Frustrating spins 1 on a ring of 3 diamonds

All 9 sites have spin s = 1. H = Σ J Sᵢ·Sⱼ over 15 bonds:
J = 2 on 1–3, 1–8, 3–4, 4–6, 6–7, 7–8
J = 1 on 2–3, 5–6, 8–9
J = x on 1–2, 1–9, 2–4, 4–5, 5–7, 7–9
As x rises from 0, bound the first point x* at which the ground state's total spin changes.

Bounds are rounded outwards (lower ones down, upper ones up), and the intercepts and slopes of the states' lines are rounded up. Percentages come from the printed bounds.

Write H = A + xB. For x ≤ 0, Lieb–Mattis applies to the sublattices {1,2,4,5,7,9} and {3,6,8}, of spins 6×1 = 6 and 3×1 = 3, so S = 3. Let E be the lowest energy with S = 3, and F that of the other 9 sectors. Certified diagonalization (0.4 s) gives, at x = 0:
S | multiplets | energy ≥ | slope ⟨B⟩ ≤
0 | 232 | −17.666 | 0.389
1 | 603 | −18.173 | 1.884
2 | 750 | −18.841 | 3.596
3 | 672 | −19.502 | 5.269
4 | 468 | −16.560 | 4.664
5 | 258 | −12.639 | 4.338
6 | 111 | −7.527 | 4.467
The 3 sectors left out have energy ≥ −1.218.

Split B into solvable pieces, with S(…) summing spins:
  S₂·S(1,4) ≥ −1×(2 + 1) = −3; likewise S₅·S(4,7) and S₉·S(1,7)
So B ≥ −3×3 = −9. By Weyl, F ≥ −18.841 − 9x while E's state at x = 0 gives E ≤ −19.501 + 5.269x, so x* ≥ 0.66/14.269 ≥ 0.0462.

E and F are concave, so they lie above their chords and below their states' lines ⟨A⟩ + x⟨B⟩. The spin holds while one of E's lines is under F's chords, and has changed once one of F's lines is under E's chords. A coarse scan first finds the spin changed at x = 0.5, so start there.
x = 0.5: E ≥ −17.351 with line −17.845 + 0.991x, and F ≥ −17.624 (S = 0) with line −17.534 − 0.178x.
  −19.501 + 5.269x minus F's chord is −0.66 at 0 and 0.7575 at 0.5, so x* ≥ 0.5×0.66/1.4175 ≥ 0.23.
  −17.534 − 0.178x minus E's chord is 1.968 at 0 and −0.272 at 0.5, so x* ≤ 0.5×1.968/2.24 ≤ 0.44.
x = 0.3: E ≥ −18.009 with line −19.354 + 4.485x, and F ≥ −17.859 (S = 2) with line −18.692 + 2.779x.
  [0, 0.3] is safe: at worst, at 0.3, −18.008 < −17.859.
  −19.354 + 4.485x minus F's chord is −0.1495 at 0.3 and 0.5125 at 0.5, so x* ≥ 0.3 + 0.2×0.1495/0.662 ≥ 0.345.
  −17.534 − 0.178x minus E's chord is 0.4216 at 0.3 and −0.272 at 0.5, so x* ≤ 0.3 + 0.2×0.4216/0.6936 ≤ 0.422.
x = 0.4: E ≥ −17.6 with line −19.025 + 3.567x, and F ≥ −17.621 (S = 1) with line −17.837 + 0.544x.
  −19.025 + 3.567x minus F's chord is −0.0959 at 0.3 and 0.0228 at 0.4, so x* ≥ 0.3 + 0.1×0.0959/0.1187 ≥ 0.380.
  −17.837 + 0.544x minus E's chord is 0.3352 at 0.3 and −0.0194 at 0.4, so x* ≤ 0.3 + 0.1×0.3352/0.3546 ≤ 0.395.
x = 0.39: E ≥ −17.6358 with line −19.0801 + 3.7038x, and F ≥ −17.6355 (S = 2) with line −18.4539 + 2.0987x.
  [0.3, 0.39] is safe: at worst, at 0.39, −17.6356 < −17.6355.
  −19.0801 + 3.7038x minus F's chord is −0.000118 at 0.39 and 0.02242 at 0.4, so x* ≥ 0.39 + 0.01×0.000118/0.022538 ≥ 0.3900.
  −18.4539 + 2.0987x minus E's chord is 0.000393 at 0.39 and −0.01442 at 0.4, so x* ≤ 0.39 + 0.01×0.000393/0.014813 ≤ 0.3903.

So 0.3900 ≤ x* ≤ 0.3903. The width is 0.077% of the lower end, and Weyl's bound reached 12% of that end. To first order in x, S = 0 would cross at (−17.666 + 19.502)/(5.269 − 0.389) ≈ 0.376. Classical spins start to cant near 0.400. Further diagonalization finds a ground state with S = 2 at x = 0.392; S = 0 at x = 0.5; S = 3 at x = 1, 1.5, 2, 3, 5 and 10.